Bottom of the lowest band, from local energies, in an oblique lattice with plane group p1

A particle in the infinite continuum has H = −∇² + V, where

V = 0.8 C₁ + C₂ + 0.5 C₃
C₁ = sin x
C₂ = sin y
C₃ = sin(x − y)

The coordinates are the phases bᵢ·r of the cell's reciprocal basis, so ∇² = ∂x² + 0.5∂x∂y + 1.25∂y², with energies in units of ħ²b₁²/2m. Reciprocal vectors G = (h, j) have integer entries, and |G|² = h² + 0.5hj + 1.25j². Bound the least energy E₀, which is measured from V's mean.

Bounds are rounded outwards (lower ones down, upper ones up). Percentages come from the printed numbers.

Term by term V ≥ −(0.8×1 + 1×1 + 0.5×1) = −2.3, and subdividing the cell proves V ≥ v = −2.02. To improve on E₀ ≥ −2.02, write H = (∇ + ∇S)†·(∇ + ∇S) + ε, with S real and periodic. Here ε = V + ∇²S − |∇S|² is the local energy of exp(−S). The first term is nonnegative and annihilates exp(−S), so min ε ≤ E₀ ≤ max ε (Barta).

Build S from C₁, C₂ and C₃. Each symmetrized wave C below has −∇²C = tC, so its coefficient in ∇Cᵢ·∇Cⱼ is that in CᵢCⱼ times (tᵢ + tⱼ − t)/2.

wave | t | size at most
C₁ | 1 | 1
C₂ | 1.25 | 1
C₃ | 1.75 | 1
C₄ = cos x | 1 | 1
C₅ = cos y | 1.25 | 1
C₆ = cos(x − y) | 1.75 | 1
C₇ = cos(x + y) | 2.75 | 1
C₈ = cos 2x | 4 | 1
C₉ = cos(2x − y) | 4.25 | 1
C₁₀ = cos(x − 2y) | 5 | 1
C₁₁ = cos 2y | 5 | 1
C₁₂ = cos(2x − 2y) | 7 | 1

C₁² = 1/2 − (1/2) C₈, so |∇C₁|² = 1/2 + (1/2) C₈
C₁C₂ = (1/2) C₆ − (1/2) C₇, so ∇C₁·∇C₂ = (1/8) C₆ + (1/8) C₇
C₁C₃ = (1/2) C₅ − (1/2) C₉, so ∇C₁·∇C₃ = (3/8) C₅ + (3/8) C₉
C₂² = 1/2 − (1/2) C₁₁, so |∇C₂|² = 5/8 + (5/8) C₁₁
C₂C₃ = −(1/2) C₄ + (1/2) C₁₀, so ∇C₂·∇C₃ = −(1/2) C₄ − (1/2) C₁₀
C₃² = 1/2 − (1/2) C₁₂, so |∇C₃|² = 7/8 + (7/8) C₁₂

For S = s₁C₁ + s₂C₂ + s₃C₃, ε has mean −0.5 s₁² − 0.625 s₂² − 0.875 s₃², and its terms include C₁ times 0.8 − s₁, C₂ times 1 − 1.25 s₂ and C₃ times 0.5 − 1.75 s₃.

The coefficients 0.8, 0.8 and 2/7 would make ∇²S cancel V. Tuned for a term-by-term estimate, S = 0.25 C₁ + 0.25 C₂ + 0.25 C₃ gives
ε = −0.125 + 0.55 C₁ + 0.6875 C₂ + 0.0625 C₃ + 0.0625 C₄ − 0.046875 C₅ − 0.015625 C₆ − 0.015625 C₇ − 0.03125 C₈ − 0.046875 C₉ + 0.0625 C₁₀ − 0.0390625 C₁₁ − 0.0546875 C₁₂.
The waves add up to at most 1.6750 in size, so E₀ ≥ −1.800.

Tuned for the true minimum, S = 0.43 C₁ + 0.43 C₂ + 0.19 C₃ gives
ε = −0.2396 + 0.37 C₁ + 0.4625 C₂ + 0.1675 C₃ + 0.0817 C₄ − 0.061275 C₅ − 0.046225 C₆ − 0.046225 C₇ − 0.09245 C₈ − 0.061275 C₉ + 0.0817 C₁₀ − 0.1155625 C₁₁ − 0.0315875 C₁₂.
At (3π/2, 3π/2), ε ≈ −0.896, and subdivision proves −0.945 ≤ ε ≤ 0.90 everywhere.

Since min ε is concave in S, it can be maximized numerically, and then proved by subdivision. The listed waves join S in order of their terms' sizes in the last ε above. The shortfall is measured from the upper end of −0.6674 ≤ E₀ ≤ −0.6673, which Ritz's method and a Schur complement give in 445 fully symmetric functions (the ground state is positive, so it has that symmetry).

waves in S | rounded coefficients of C₁, C₂, C₃ | E₀ ≥ | relative shortfall | time
C₁, C₂ and C₃ | 0.44, 0.43, 0.20 | −0.945 | 42% | 44 ms
+ C₈, C₁₁ | 0.57, 0.57, 0.18 | −0.829 | 24% | 49 ms
+ C₄, C₅, C₁₀ | 0.57, 0.60, 0.20 | −0.799 | 20% | 48 ms
+ C₆, C₇, C₉, C₁₂ | 0.56, 0.58, 0.24 | −0.743 | 11% | 67 ms
+ 12 more from the previous row's ε | 0.60, 0.62, 0.27 | −0.709 | 6.2% | 0.2 s
+ 24 more from the previous row's ε | 0.63, 0.64, 0.28 | −0.689 | 3.3% | 0.6 s

Second-order perturbation theory gives −0.8²×(1/2)/1 − 1²×(1/2)/1.25 − 0.5²×(1/2)/1.75 ≈ −0.7914, which is provably too low, by about 19% of |E₀|.

Scale V by λ, and compare the first row's bound and relative shortfall with those of the Schur complement on the 7 functions of least t, which lowers λV among the rest to a floor proved afresh for each λ. Barta's bounds use the unrounded coefficients.

λ | E₀ at most | floor of λV | rounded coefficients in S | Barta | Schur
0.25 | −0.048893 | −0.505 | 0.17, 0.17, 0.068 | −0.1075 (120%) | −0.048989 (0.20%)
1 | −0.6673 | −2.02 | 0.44, 0.43, 0.20 | −0.945 (42%) | −0.727 (8.9%)
4 | −5.09 | −8.08 | 0.95, 0.98, 0.47 | −5.59 (9.8%) | −7.11 (40%)
16 | −26.15 | −32.3 | 1.9, 2.1, 1.0 | −26.95 (3.1%) | −36.2 (38%)

Barta's bound is the higher only at λ = 4 and 16.